The mixture A₂B₂ in a one-dimensional trap, with Gaussian forces

Two bosons A of mass 1 and two bosons B of mass 2 move in ℝ, each with p²/2m + ½mx² (ħ = ω = 1). A pair at distance r has V = 0 for AA, V = 2 exp(−r²) for AB and V = 0.5 exp(−r²) for BB. E is the ground-state energy.

Bounds, including those on the pairs' levels, are rounded outwards (lower ones down, upper ones up). The gap and percentages come from the printed numbers.

The total mass is 2 + 4 = 6. Post's identity makes H − 1/2 a sum of pair terms ½wp² + ½kr² + V, with k = mm′/6 and w = (m + m′)²/(6mm′). Bazley's projection certifies their levels.
pair | number | k | w | √(wk) | first order | level ≥
AA | 1 | 1/6 | 2/3 | 0.3333 | 0.1667 + 0 | 0.1666
AB | 4 | 1/3 | 3/4 | 0.5000 | 0.2500 + 1.2649 | 1.0530
BB | 1 | 2/3 | 2/3 | 0.66667 | 0.3333 + 0.3536 | 0.6721
So E ≥ 0.5 + 0.1666 + 4 × 1.0530 + 0.6721 = 5.5507.

The internal kinetic energy of A₂ and B₂ can be reshared, since any normalized mix of pᵢ − P/N, pⱼ − P′/N′ and two species' relative momentum is conjugate to r, with P and P′ their total momenta. A share s from N bosons of total mass M gives like pairs w = 4s/M, and n unlike pairs √w = Σ√(s(N − 1)²/Mn) + √((M + M′)²/6MM′n). A gives 0.24 (was 1/3) to AA and 0.76 (was 2/3) to AB; B gives 0.61 (was 1/3) to AB and 0.39 (was 2/3) to BB (0.25 s to optimize).
pair | w, rounded down | √(wk) | first order | level ≥
AA | 0.24 × 2 ≥ 0.48000 | 0.2828 | 0.1414 + 0 | 0.1414
AB | [√(0.76 × 1/8) + √(0.61 × 1/16) + √(3/16)]² ≥ 0.87701 | 0.54068 | 0.2703 + 1.2351 | 1.0792
BB | 0.39 × 1 ≥ 0.39000 | 0.5099 | 0.2550 + 0.3764 | 0.6145
Now E ≥ 0.5 + 0.1414 + 4 × 1.0792 + 0.6145 = 5.5727.

From above take exp(−½Σar²), with a = 0.23 for AA, 0.077 for AB and 0.58 for BB. A pair has ⟨r²⟩ = (1/2)R and ⟨exp(−r²)⟩ = (1 + R)^(−1/2), where R is its resistance in a network of conductances a. Modes within A have stiffness 2 × 0.23 + 2 × 0.077 = 0.614 and within B have stiffness 2 × 0.077 + 2 × 0.58 = 1.314. Energies are rounded up.
pair | R | (1/4)a(1/m + 1/m′) | (1/4)kR | ⟨V⟩ | all such pairs
AA | 2/0.614 ≈ 3.257 | 0.1150 | 0.1358 | 0 | 0.2508
AB | (1/2)/0.614 + (1/2)/1.314 + 1/0.3080 ≈ 4.442 | 0.0289 | 0.3702 | 0.8574 | 5.0260
BB | 2/1.314 ≈ 1.522 | 0.1450 | 0.2537 | 0.3149 | 0.7136
With the centre of mass, E ≤ 6.4904.

So 5.5727 ≤ E ≤ 6.4904. The gap 0.9177 is 25% of the trial state's Σ|⟨V⟩| = 3.74, and resharing closed 2% of Post's. Gaussians of the unrounded widths overshoot the reshared levels by totals of 0.0312 for AA, 0.7911 for AB and 0.0182 for BB, leaving 0.0772 for the trial state's extra kinetic energy and rounding.

Changing only AB gives:
V for AB | A's share to AB | Post | reshared | upper
−2 exp(−r²) | 0.926 | −3.557 | −3.356 | −3.329
exp(−r²) | 0.5 | 4.435 | 4.442 | 4.622
4 exp(−r²) | 0.89 | 6.443 | 6.560 | 9.540